Two protons and two neutrons in the 0f7/2 shell with a Gaussian force: bounds on the lowest I = 10, T = 0 level

Two protons and two neutrons occupy one j = 7/2 orbit, a finite basis of 16 states, as in the simplest model of ⁴⁴Ti on a ⁴⁰Ca core. In MeV,
H = −2 n₀ − 1.92 n₁ − 1.78 n₂ − 1.63 n₃ − 1.51 n₄ − 1.45 n₅ − 1.5 n₆ − 1.79 n₇,
where n_J counts the pairs of angular momentum J = 0, …, 7 (isospin 1 for even J, 0 for odd). The pair energies come, scaled and rounded, from an attraction ∝ exp(−r²/μ²) that is the same in all partial waves, with μ = 2 in units of the oscillator length. Bound E, the lowest of the two levels with total spin I = 10 and isospin T = 0.

Bounds are rounded outwards (lower ones down, upper ones up), and the certificate's collected terms down. Gaps and percentages come from the printed numbers.

⟨H⟩ depends only on the mean n_J ≥ 0, so minimizing it under any conditions that every state obeys bounds E from below. There are 4·3/2 = 6 pairs, so E ≥ 6·(−2) = −12. Written as a sum over pairs, T² fixes Y = n₀ + n₂ + n₄ + n₆ at T(T + 1)/2 + 3·4·2/8 = 3. Likewise I² fixes X = 2 n₁ + 6 n₂ + 12 n₃ + 20 n₄ + 30 n₅ + 42 n₆ + 56 n₇ at I(I + 1) + 4·2·j(j + 1) = 110 + 126 = 236. These sum rules give −10.57, at n₀ = 29/21, n₆ = 34/21 and n₇ = 3.

The square of the rank-k multipole operator (k = 2, …, 7) can't be negative. Recoupled into pairs, it is G_k = 4 + 2 Σ R_k(J) n_J ≥ 0, with R_k(J) = −8(−1)^J{7/2 7/2 J; 7/2 7/2 k} (a 6j symbol). The isovector one (k ≥ 1) is G′_k = 12 + 2 (Σ_(J even) − 3 Σ_(J odd)) R_k(J) n_J ≥ 0. The SO(5) quasi-spin Casimir gives n₀ = [(4 − v)(18 − v)/4 + t(t + 1)]/8 at seniority v and reduced isospin t. State counting allows (v, t) = (4, 0), so n₀ = 0.

Of these 14 inequalities the minimum violates two. Each step imposes the violated one that raises the bound most. Bounds come from the unrounded minima.
1. Imposing n₀ ≤ 0 gives E ≥ −10.33, at n₂ = 29/18, n₆ = 25/18 and n₇ = 3. In its place, G′₁ (which was −3.7) would give −10.43.
2. G′₁ = 12 − (126 n₀ − 354 n₁ + 102 n₂ − 234 n₃ + 46 n₄ − 18 n₅ − 42 n₆ + 294 n₇)/63 is −3.68 there. Imposing G′₁ ≥ 0 gives E ≥ −10.25, at n₁ ≈ 0.269, n₂ = 29/24, n₆ = 43/24 and n₇ ≈ 2.73.
Now all 14 hold. For a certificate, subtract the conditions with rounded multipliers, collect terms, and give all 6 pairs the lowest coefficient:
H ≥ H − 0.1733 (−n₀) − 0.02115 G′₁ − 0.2673 (Y − 3) − 0.006435 (X − 236)
≥ 2.066 − 2.052 n₀ − 2.052 n₁ − 2.052 n₂ − 1.786 n₃ − 1.891 n₄ − 1.650 n₅ − 2.052 n₆ − 2.052 n₇
≥ 2.066 − 6·2.052 ≥ −10.25.
Leaving out one group at a time, the linear program falls to −10.43 without seniority and to −10.33 without the G′_k, and can spare the even-rank G_k or the odd-rank G_k.

Trial states in this sector bound E from above. The best I = 10, T = 0 vector in 5 determinants (7 ms), with n_J ≈ 0, 0, 0, 0.46, 1.27, 0.39, 1.73, 2.16, gives E ≤ −9.67. (A state of greatest G₂ does as well, to two decimals.) The best vector's excess of 0.58 MeV over −10.25 comes from the certificate's terms (multiplier times value in the unrounded state), led by 0.161·1.27 for n₄ (35%), 0.402·0.388 for n₅ (27%), 0.266·0.455 for n₃ (21%) and 0.02115·3.97 for G′₁ (14%). The other 3% is rounding.

For O of the form a†a†a† (T1) or a†a†a (T2), the three-body terms of O†O + OO† ≥ 0 cancel, which leaves 37 matrix conditions on the n_J, of size ≤ 8. Step 2 violates five, above all T2 at rank 5/2 and isospin 3/2. That one implies 31 n₀ + 79 n₁ + 28 n₂ + 94 n₃ + 28 n₄ + 77 n₅ + 59 n₆ − 82 n₇ ≥ 0, where step 2 has −63, and this cut alone gives −10.16. With all 37, a minimum (uncertified) has n_J ≈ 0, 0.40, 0.83, 0.00, 0.00, 0.25, 2.17, 2.35.
conditions | E ≥ | gap | time
sum rules | −10.57 | 164% | <1 ms
linear program | −10.25 | 105% | 1 ms
+ T1 | −10.25 | 105% | 20 ms
+ T2 | −10.08 | 75% | 40 ms
Gaps to the upper bound are shares of the 0.55 MeV spread of the pair energies. So −10.08 ≤ E ≤ −9.67 MeV, with the lower bound from the T2 row, whose own certificate isn't printed.

For 4 nucleons and I = 10, each isospin has its own value of Y, and so its own two lower bounds and upper bound:
T | levels | linear program | + T1, T2 | E ≤
0 | 2 | −10.25 | −10.08 | −9.67
1 | 1 | −9.93 | −9.89 | −9.35
The best trial state has T = 0, but these figures don't exclude T = 1 as the lowest.